Lowest level of a polyomino of 13 squares with free and hard walls

· A B C D
· E F G ·
H I J · ·
K L M · ·

In the union of these 13 unit squares, a particle has the energy ∫|∇ψ|² + ∮αψ², so that ∂ψ/∂n + αψ = 0 on the boundary. Here α = ∞ (hard, ψ = 0) along the top of H; and α = 0 (free, or Neumann) on every other wall. Bound the lowest eigenvalue λ, in the continuum. How does λ respond to a change of one wall?

Bounds are rounded outwards (lower ones down, upper ones up). Gaps come from the printed bounds.

Along a straight run of squares, the energy per unit probability is at least the lowest level of an interval with the same length and end coefficients.

direction | runs | length | α at the ends | level ≥
along x | ABCD | 4 | 0, 0 | 0
along x | EFG, HIJ, KLM | 3 | 0, 0 | 0
along y | AEIL, BFJM | 4 | 0, 0 | 0
along y | CG | 2 | 0, 0 | 0
along y | D | 1 | 0, 0 | 0
along y | HK | 2 | 0, ∞ | 0.6168

No square's two runs are cheaper than A's, so slicing gives only λ ≥ 0.

From above, try a piecewise bilinear ψ with these corner values:

 · 13 14 16 18 19
 · 11 12 15 17 19
 0  0 10 13 16  ·
 4  5  8 10  ·  ·
 6  6  8  9  ·  ·

Summed over A to M, ∫|∇ψ|² = (30 + 52 + 30 + 16 + 516 + 78 + 52 + 124 + 316 + 76 + 16 + 40 + 16)/6 = 227 and ∫ψ² = (5640 + 7336 + 9816 + 11998 + 2688 + 5664 + 8398 + 244 + 1336 + 3820 + 1000 + 1660 + 2764)/36 = 5197/3. So λ ≤ 681/5197 ≤ 0.1311.

Hersch's method gives each shared edge its own number p, and adds p∫ψ² over that edge to the energy on one side and −p∫ψ² on the other, which changes nothing in total. Each square then separates into intervals with these Robin coefficients at their ends (α at walls), and λ is at least the lowest square's level. The table gives each interval's two coefficients and its ground state, with rounded constants and coordinates measured within the square, and adds up the exact levels, each rounded down.

square | x ends: ground state | y ends: ground state | level ≥
A | (0, −0.06): cosh(0.247x) | (0.13, 0): cos(0.353(1−y)) | −0.0613 + 0.1245 = 0.0632
B | (0.06, −0.07): cosh(0.119x + 0.55) | (0.08, 0): cos(0.279(1−y)) | −0.0143 + 0.0779 = 0.0636
C | (0.07, −0.06): cos(0.0760x − 0.74) | (0.06, 0): cos(0.243(1−y)) | 0.0057 + 0.0588 = 0.0645
D | (0.06, 0): cos(0.243(1−x)) | (0, 0): 1 | 0.0588
E | (0, −0.12): cosh(0.353x) | (0.39, −0.13): cos(0.439y − 0.73) | −0.1250 + 0.1924 = 0.0674
F | (0.12, −0.13): cosh(0.160x + 0.97) | (0.18, −0.08): cos(0.288y − 0.56) | −0.0257 + 0.0828 = 0.0571
G | (0.13, 0): cos(0.353(1−x)) | (0, −0.06): cosh(0.247y) | 0.1245 − 0.0613 = 0.0632
H | (0, −1.1): cosh(1.28x) | (−0.35, ∞): sin(1.31(1−y)) | −1.6464 + 1.7151 = 0.0687
I | (1.1, −0.16): cos(0.759x − 0.97) | (−0.07, −0.39): cosh(0.713y − 0.099) | 0.5761 − 0.5081 = 0.0680
J | (0.16, 0): cos(0.390(1−x)) | (0.11, −0.18): cosh(0.303y + 0.38) | 0.1518 − 0.0920 = 0.0598
K | (0, −0.23): cosh(0.499x) | (0, 0.35): cos(0.559y) | −0.2488 + 0.3127 = 0.0639
L | (0.23, −0.19): sinh(0.0604x + 0.27) | (0, 0.07): cos(0.262y) | −0.0037 + 0.0683 = 0.0646
M | (0.19, 0): cos(0.423(1−x)) | (0, −0.11): cosh(0.338y) | 0.1785 − 0.1142 = 0.0643

Hence λ ≥ 0.0571, set by F. Subdividing tightens this. Each row below uses the optimal p on its grid for the lower bound, and Rayleigh–Ritz with piecewise biquadratic functions for the upper one. Graded parts grow as 1:3:5:… from both ends.

parts per side | numbers p | functions | lower | upper | gap/upper | time
1 | 17 | 68 | 0.0627 | 0.1071 | 41% | 10 ms
2 equal | 86 | 240 | 0.0722 | 0.1010 | 29% | 30 ms
4 graded | 380 | 896 | 0.0820 | 0.0952 | 14% | 50 ms
8 graded | 1592 | 3456 | 0.0872 | 0.0929 | 6.1% | 0.2 s
16 graded | 6512 | 13568 | 0.0896 | 0.0920 | 2.6% | 0.9 s

With a single wall changed, the same two methods give these enclosures of λ, for six of the ten walls.

wall | α | lower | upper
right of G | 0 → ∞ | 0.2555 | 0.2648
right of JM | 0 → ∞ | 0.2155 | 0.2240
left of HK | 0 → ∞ | 0.1051 | 0.1080
right of D | 0 → ∞ | 0.1795 | 0.1851
top of ABCD | 0 → ∞ | 0.3474 | 0.3527
left of AE | 0 → ∞ | 0.2084 | 0.2088